Band bottom of a tetragonal array of quantum dots with space group P4̄m2

A particle in the infinite continuum has H = −∇²/(4π²) + V. The cell is spanned by perpendicular vectors of lengths 1, 1 and 1.25. With centres in fractional coordinates, V = −2.5 in cubes of side 0.34 (parallel to the axes) centred at (0, 1/4, 0.3), (0, 3/4, 0.3), (1/4, 0, 0.7) and (3/4, 0, 0.7); and V = 0 elsewhere. Bound its least energy E₀.

Bounds are rounded outwards (lower ones down, upper ones up), and each term in a sum's upper bound is rounded up. Percentage widths come from the printed numbers.

The cubes fill f = 4×0.34³/1.25 ≈ 0.12577 of the cell. So ⟨V⟩ ≈ −0.31443, its variance is σ² ≈ 0.6872, and −2.5 ≤ E₀ ≤ −0.314. Wave vectors are listed in the reciprocal basis, so exp(2πi G·r) is periodic for integers G = (h, j, l), and |G|² = h² + j² + 0.64l². The ground state is periodic, and every wave but the constant has kinetic energy t = |G|² ≥ 0.64. Temple's bound fails, since 0.64 − 2.5 doesn't exceed ⟨V⟩. Capping all those t at 0.64 lowers H to 0.64 + V minus 0.64 times the projector on the constant. So E is a lower bound if 0.64 + V − E is positive, with harmonic mean at least 0.64. At E = −1.963 that mean is 1/(0.12577/0.103 + 0.87423/2.603) ≈ 0.6423.

The Fourier coefficients are V(G) = V f F S, where F is the product of sin x/x at x = π × side × each Cartesian component of G, and S is the mean of exp(−2πi G·r) over the centres. Let w sum |V(G)|² over a set of equivalent G, so that by Parseval the w total σ². Among the first shells, it vanishes for (1, 1, 0), (1, 1, 1) and (2, 0, 0). Off the constant, H ≥ t − 2.5, so by the Schur complement any E below −1.86 with Σ w/(t − 2.5 − E) ≤ ⟨V⟩ − E is a lower bound. Try E = −1.873, with F and w calculated from unrounded values:

G | count | t | F | S | w | w/(t − 0.627) ≤
(0, 0, 1) | 2 | 0.64 | 0.883 | −0.309 | 0.014711 | 1.1317
(1, 0, 0) | 4 | 1 | 0.820 | 0.5 | 0.066544 | 0.1785
(1, 0, 1) | 8 | 1.64 | 0.724 | −0.155 − 0.476i | 0.1037 | 0.1024
(0, 0, 2) | 2 | 2.56 | 0.580 | −0.809 | 0.04347 | 0.0225
(1, 0, 2) | 8 | 3.56 | 0.475 | −0.405 + 0.294i | 0.04470 | 0.0153

The remaining 0.4141, or 60% of σ², has t ≥ 4.56 and adds at most 0.1053. The total, 1.5557, is under ⟨V⟩ − E ≥ 1.5585, so E₀ ≥ −1.873, which beats −1.963.

Now keep all waves below t = Λ, and write [g] for a function's matrix in them. Schur's bound subtracts ([V²] − [V]²)/(Λ − 2.5 − E) from [V]. Capping the kinetic energy at Λ replaces [V] by [1/(Λ + V − E)]⁻¹ − Λ + E, since a positive g is at least [1/g]⁻¹. Either way, E is a lower bound if t plus that matrix has no eigenvalue below E.

waves | Λ | Ritz (upper) | Schur | capped | width/(⟨V⟩ − E₀) | time
1 | 0.640 | −0.31 | −2.23 | −1.97 | 466% | 3 ms
19 | 2.56 | −0.48 | −1.34 | −1.05 | 160% | 6 ms
41 | 4.56 | −0.54 | −0.91 | −0.81 | 76% | 9 ms
139 | 9.64 | −0.654 | −0.719 | −0.710 | 16% | 44 ms
399 | 18.2 | −0.665 | −0.688 | −0.686 | 5.9% | 0.6 s
1011 | 33.4 | −0.6706 | −0.6782 | −0.6779 | 2.0% | 9.3 s

So −0.6779 ≤ E₀ ≤ −0.6706. The table's percentages take ⟨V⟩ − E₀ as 0.35617. From 139 waves on, the width falls about as Λ^−1.6. The Ritz state has kinetic energy 0.45, and 45% of its weight in the cubes, which fill 13%.

Second-order perturbation theory has Σw/t ≈ 0.0230 + 0.0665 + 0.0632 + 0.0170 + 0.0126, plus at most 0.0909. Its energy, in [−0.588, −0.496], is provably too high.

At other strengths:

V scaled by | ⟨V⟩ | capped, one wave | E₀ from 399 waves
−1 | 0.314 | 0.065 | [0.1743, 0.1782]
0.25 | −0.079 | −0.217 | [−0.0953, −0.0945]
1 | −0.314 | −1.963 | [−0.686, −0.665]
4 | −1.258 | −9.446 | [−6.44, −6.21]